Building a superpotential for a charge with two screening lengths, one function at a time

In the continuum in three dimensions, H = −½∇² + V(r) in atomic units, with V(r) = −(4e^(−r) + 10e^(−4r))/r. Bound the lowest level E with ℓ = 0 and with ℓ = 1 by factorizing H. Errors are relative to the binding energy.

Bounds are rounded outwards (lower ones down, upper ones up). Errors come from the printed numbers, unless stated otherwise; those marked "under" are worst cases, rounded up.

For ℓ = 0 and any φ(r), let A = d/dr − 1/r + φ. On reduced radial functions H = ½A†A + L, where L = V + ½(φ′ + 2φ/r − φ²), so E ≥ inf L (Barta), as A†A ≥ 0. If the solution of Au = 0 has a finite norm and energy, it gives the upper bound ⟨L⟩. Maximizing inf L is a convex problem. Of 27 candidate terms, each step adds the one that does best and can be rounded and proved in interval arithmetic, with near ties going to the shorter formula. A few of the others, picked by rank, are compared with it, using unrounded and uncertified optima. The tables give each step's bounds, L at a few radii, and the time to round and prove the lower bound. Errors are measured from the middle of the node count's interval.

1. Alone, 1/(0.5 + r) leaves an error of 17%. Using e^(−2r) instead would make it 1.2 times as large, and using a constant instead would make it 3.7 times as large. With φ = 8/(0.5 + r), L = 8/(r(0.5 + r)) − 36/(0.5 + r)² − 4e^(−r)/r − 10e^(−4r)/r ≥ −71.7, tightest at r ≈ 0.074. Here u = r (0.5 + r)⁻⁸.
2. Adding r e^(−2r) removes 98% of the error. That gain would be 99% as large with a constant, 93% with e^(−5r) and under 1% with 1/r. With φ = 7.001/(0.5 + r) + 22.7r e^(−2r), L = 7.001/(r(0.5 + r)) − 28.0075005/(0.5 + r)² − 4e^(−r)/r + 34.05e^(−2r) − 22.7r e^(−2r) − 158.9227r e^(−2r)/(0.5 + r) − 10e^(−4r)/r − 257.645r²e^(−4r) ≥ −61.75, tightest at r ≈ 0.11. Here u = r (0.5 + r)^(−7.001) exp(5.675e^(−2r) + 11.35r e^(−2r)).
3. Adding a constant removes 84% of the error. That gain would be 88% as large with r e^(−25r²), 48% with r e^(−5r) and 1.5% with 1/r. With φ = 2.7/(0.5 + r) + 5.36r e^(−2r) + 8.614, L = 8.614/r − 37.100498 + 2.7/(r(0.5 + r)) − 23.2578/(0.5 + r) − 4.995/(0.5 + r)² − 4e^(−r)/r + 8.04e^(−2r) − 51.53104r e^(−2r) − 14.472r e^(−2r)/(0.5 + r) − 10e^(−4r)/r − 14.3648r²e^(−4r) ≥ −61.56, tightest at r ≈ 0.047 and 0.19.
4. Adding r/(0.25 + r²) removes 95% of the error. That gain would be 99% as large with r e^(−5r). With φ = 1.79/(0.5 + r) + 3.67r e^(−2r) + 10.4214 − 0.39615r/(0.25 + r²), φ′ = −7.16/(1 + 2r)² + 3.67(1 − 2r)e^(−2r) + 1.5846(1 + 2r)(2r − 1)/(1 + 4r²)² and L ≥ −61.5252, tightest at r ≈ 0.039, 0.13 and 0.36.
5. Adding 1/(0.2 + r) removes 87% of the error. That gain would be 98% as large with e^(−20r). With φ = 1.87/(0.5 + r) + 2.81r e^(−2r) + 10.4022 − 0.2637r/(0.25 + r²) − 0.0284394/(0.2 + r), φ′ = −7.48/(1 + 2r)² + 2.81(1 − 2r)e^(−2r) + 1.0548(1 + 2r)(2r − 1)/(1 + 4r²)² + 0.710985/(1 + 5r)² and L ≥ −61.52347, tightest at r ≈ 0.041 and 0.11.

A validated node count gives −61.5232012 < E < −61.5232010.
step | lower | error | upper | error | L(0.01) | L(0.049) | L(0.099) | L(0.18) | L(0.4) | time
1 | −71.7 | 17% | −60.64 | 1.4% | 73.4 | −67.5 | −70.0 | −58.1 | −34.0 | 10 ms
2 | −61.75 | 0.37% | −61.5152 | 0.013% | −61.67 | −61.67 | −61.73 | −61.48 | −55.72 | 30 ms
3 | −61.56 | 0.060% | −61.523126 | 0.00012% | −60.810 | −61.559 | −61.532 | −61.556 | −60.828 | 50 ms
4 | −61.5252 | 0.0032% | −61.52320101 | under 4×10⁻⁷% | −61.4652 | −61.5246 | −61.5242 | −61.5236 | −61.5227 | 0.1 s
5 | −61.52347 | 0.00044% | −61.52320091 | under 5×10⁻⁷% | −61.52216 | −61.52345 | −61.52345 | −61.52315 | −61.5046 | 0.2 s

Refitting without one term multiplies the final unrounded error by 280 (1/(0.5 + r)), 41 (r e^(−2r)), 420 (a constant), 19 (r/(0.25 + r²)) and 7.4 (1/(0.2 + r)). At step 4 the dual optimum (uncertified), the lowest-energy distribution that these terms can't rule out, puts probabilities 0.318, 0.645 and 0.037 at r ≈ 0.0368, 0.135 and 0.365. Its ⟨r⟩ ≈ 0.112 and ⟨V⟩ ≈ −153 compare with the true 0.112 and −153.

For ℓ = 1, L = V + ½(φ′ + 4φ/r − φ²).

1. Alone, 1/(1 + r) leaves an error of 42%. Using e^(−r) instead would make it 1.1 times as large, and using 1/√r instead would make it 3.5 times as large. With φ = 7/(1 + r), L = 14/(r(1 + r)) − 28/(1 + r)² − 4e^(−r)/r − 10e^(−4r)/r ≥ −1.69, tightest at r ≈ 0.86. Here u = r² (1 + r)⁻⁷.
2. Adding r e^(−2r) removes 94% of the error. That gain would be 95% as large with r/(0.25 + r²). With φ = 7.1/(1 + r) − 2.05r e^(−2r), L = 14.2/(r(1 + r)) − 28.755/(1 + r)² − 4e^(−r)/r − 5.125e^(−2r) + 2.05r e^(−2r) + 14.555r e^(−2r)/(1 + r) − 10e^(−4r)/r − 2.10125r²e^(−4r) ≥ −1.223, tightest at r ≈ 0.23 and 0.82. Here u = r² (1 + r)^(−7.1) exp(−0.5125e^(−2r) − 1.025r e^(−2r)).
3. Adding r/(0.25 + r²) removes 48% of the error. That gain would be 95% as large with e^(−5r). With φ = 7.12/(1 + r) − 4r e^(−2r) + 0.347r/(0.25 + r²), φ′ = −7.12/(1 + r)² + (8r − 4)e^(−2r) − 1.388(1 + 2r)(2r − 1)/(1 + 4r²)² and L ≥ −1.208, tightest at r ≈ 0.18 and 0.58.

A validated node count gives −1.191966 < E < −1.191965.
step | lower | error | upper | error | L(0.1) | L(0.32) | L(0.59) | L(1) | L(2) | time
1 | −1.69 | 42% | −1.157 | 2.9% | 0.91 | −0.69 | −1.51 | −1.65 | −1.05 | 9 ms
2 | −1.223 | 2.6% | −1.1898 | 0.18% | −0.858 | −1.207 | −1.208 | −1.213 | −0.945 | 30 ms
3 | −1.208 | 1.3% | −1.19128 | 0.058% | −0.999 | −1.190 | −1.207 | −1.197 | −1.060 | 40 ms

At step 3 the dual optimum (uncertified), the lowest-energy distribution that these terms can't rule out, puts probabilities 0.14 and 0.86 at r ≈ 0.19 and 0.57. Its ⟨r⟩ ≈ 0.517 and ⟨V⟩ ≈ −10.8 compare with the true 0.673 and −10.1.

These factorizations alone put the excitation energy between 60.315 and 60.333.